A rank-one comparison for the transverse-field Ising model on an open chain of five sites

Each site has a spin ½ with Pauli matrices X, Y, Z, and a string is a product of these. Enclose the lowest eigenvalue E₀ of
  (a) H = 2Z₁Z₂ + 2Z₂Z₃ + 2Z₃Z₄ + 2Z₄Z₅ − 3X₁ − 3X₂ − 3X₃ − 3X₄ − 3X₅
  (b) H = 2Z₁Z₂ + Z₂Z₃ + Z₃Z₄ + 2Z₄Z₅ − 3X₁ − 3X₂ − 3X₃ − 3X₄ − 3X₅
  (c) H = Z₁Z₂ + Z₂Z₃ + Z₃Z₄ + Z₄Z₅ − 3X₁ − 2X₂ − 2X₃ − 2X₄ − 3X₅

Bounds, including intermediate ones, are rounded outwards (lower ones down, upper ones up). Percentages come from the rounded numbers as printed.

(a) Write H = T + V, with T the field. Flipping all spins changes neither. In the Z basis and in binary order from all up, with the first spin kept up, V = 8, 4, 0, 4, 0, −4, 0, 4, 0, −4, −8, −4, 0, −4, 0, 4. Adding the two minima gives E₀ ≥ −15 − 8 = −23.

By Perron–Frobenius the ground state is even under that flip, and an even excitation of T's ground state φ reverses at least two X's. In the even sector, T's lowest level is −15 and its next is Δ = 2(3 + 3) = 12 higher, so there T ≥ −3 − 12|φ⟩⟨φ|. With D = V + 13.42, this gives H + 16.42 ≥ D − Δ|φ⟩⟨φ|. As D is positive, the right side is nonnegative just when ⟨φ|D⁻¹|φ⟩ ≤ 1/Δ, and φ weights all configurations equally. Counting equal values of V together, 16⟨φ|D⁻¹|φ⟩ is
  1/5.42 + 4/9.42 + 6/13.42 + 4/17.42 + 1/21.42 ≤ 1.3326 ≤ 16/12,
which proves E₀ ≥ −16.42.

For an upper bound, start from the state with X₁ = X₂ = X₃ = X₄ = X₅ = 1. With c = cos θ and s = sin θ, U = exp(iθG/2) has U†PU = cP + i·sPG if P anticommutes with G. Apply U in turn for
  G = Y₁Z₂, c₁ = 24/25, s₁ = −7/25
  G = Z₂Y₃, c₂ = 24/25, s₂ = −7/25
  G = Z₃Y₄, c₃ = 24/25, s₃ = −7/25
  G = Z₄Y₅, c₄ = 24/25, s₄ = −7/25
Only products of the fixed strings have nonzero means in the starting state, so ⟨Z₁Z₂⟩ = s₁ = −7/25, ⟨Z₂Z₃⟩ = s₂ = −7/25, ⟨Z₃Z₄⟩ = s₃ = −7/25, ⟨Z₄Z₅⟩ = s₄ = −7/25, ⟨X₁⟩ = c₁ = 24/25, ⟨X₂⟩ = c₁c₂ = 576/625, ⟨X₃⟩ = c₂c₃ = 576/625, ⟨X₄⟩ = c₃c₄ = 576/625, ⟨X₅⟩ = c₄ = 24/25. This gives ⟨H⟩ = 2·(−7/25) + 2·(−7/25) + 2·(−7/25) + 2·(−7/25) − 3·(24/25) − 3·(576/625) − 3·(576/625) − 3·(576/625) − 3·(24/25) = −16.2944.

Hence −16.42 ≤ E₀ ≤ −16.2944, a gap of 9.7% of the trial energy's depth below the lowest level of the field alone (at −15). Numerically (uncertified) E₀ ≈ −16.3514, so the lower bound has 55% of the slack.

(b) Now V = 6, 2, 0, 4, 2, −2, 0, 4, 0, −4, −6, −2, 0, −4, −2, 2. Adding the two minima gives E₀ ≥ −15 − 6 = −21.

In the even sector, T's lowest level is −15 and its next is Δ = 2(3 + 3) = 12 higher, so there T ≥ −3 − 12|φ⟩⟨φ|. With D = V + 12.86, this gives H + 15.86 ≥ D − Δ|φ⟩⟨φ|. Then 16⟨φ|D⁻¹|φ⟩ is
  1/6.86 + 2/8.86 + 3/10.86 + 4/12.86 + 3/14.86 + 2/16.86 + 1/18.86 ≤ 1.3324 ≤ 16/12,
which proves E₀ ≥ −15.86.

For an upper bound, take these blocks side by side (unnormalized, with Z = 1 on ↑):
  4|↑↑↑⟩ + 5|↑↑↓⟩ + 7|↑↓↑⟩ + 6|↑↓↓⟩ + 6|↓↑↑⟩ + 7|↓↑↓⟩ + 5|↓↓↑⟩ + 4|↓↓↓⟩ on sites 1, 2 and 3, with ⟨X₁⟩ = 59/63, ⟨X₂⟩ = 58/63, ⟨X₃⟩ = 62/63, ⟨Z₃⟩ = 0, ⟨Z₁Z₂⟩ = −22/63, ⟨Z₂Z₃⟩ = −11/63
  3|↑↑⟩ + 4|↑↓⟩ + 4|↓↑⟩ + 3|↓↓⟩ on sites 4 and 5, with ⟨X₄⟩ = ⟨X₅⟩ = 24/25, ⟨Z₄⟩ = 0, ⟨Z₄Z₅⟩ = −7/25
A term's mean is the product of its parts' means in the blocks. This gives ⟨H⟩ = 2·(−22/63) − 11/63 + 2·(−7/25) − 3·(59/63) − 3·(58/63) − 3·(62/63) − 3·(24/25) − 3·(24/25) ≤ −15.7168.

Hence −15.86 ≤ E₀ ≤ −15.7168, a gap of 20% of the trial energy's depth below the lowest level of the field alone (at −15). Numerically E₀ ≈ −15.8246, so the upper bound has 75% of the slack.

(c) Now V = 4, 2, 0, 2, 0, −2, 0, 2, 0, −2, −4, −2, 0, −2, 0, 2. Adding the two minima gives E₀ ≥ −12 − 4 = −16.

In the even sector, T's lowest level is −12 and its next is Δ = 2(2 + 2) = 8 higher, so there T ≥ −4 − 8|φ⟩⟨φ|. With D = V + 8.52, this gives H + 12.52 ≥ D − Δ|φ⟩⟨φ|. Then 16⟨φ|D⁻¹|φ⟩ is
  1/4.52 + 4/6.52 + 6/8.52 + 4/10.52 + 1/12.52 ≤ 1.9991 ≤ 16/8,
which proves E₀ ≥ −12.52.

For an upper bound, start from the state with X₁ = X₂ = X₃ = X₄ = X₅ = 1. Apply U in turn for
  G = Y₃Z₄, c₁ = 24/25, s₁ = −7/25
  G = Y₂Z₃, c₂ = 24/25, s₂ = −7/25
  G = Y₁Z₂, c₃ = 40/41, s₃ = −9/41
  G = Z₄Y₅, c₄ = 40/41, s₄ = −9/41
Then ⟨Z₁Z₂⟩ = s₃ = −9/41, ⟨Z₂Z₃⟩ = s₂ = −7/25, ⟨Z₃Z₄⟩ = s₁ = −7/25, ⟨Z₄Z₅⟩ = s₄ = −9/41, ⟨X₁⟩ = c₃ = 40/41, ⟨X₂⟩ = c₂c₃ = 192/205, ⟨X₃⟩ = c₁c₂ = 576/625, ⟨X₄⟩ = c₁c₄ = 192/205, ⟨X₅⟩ = c₄ = 40/41. This gives ⟨H⟩ = −9/41 − 7/25 − 7/25 − 9/41 − 3·(40/41) − 2·(192/205) − 2·(576/625) − 2·(192/205) − 3·(40/41) ≤ −12.4422.

Hence −12.52 ≤ E₀ ≤ −12.4422, a gap of 18% of the trial energy's depth below the lowest level of the field alone (at −12). Numerically E₀ ≈ −12.4524, so the lower bound has 87% of the slack.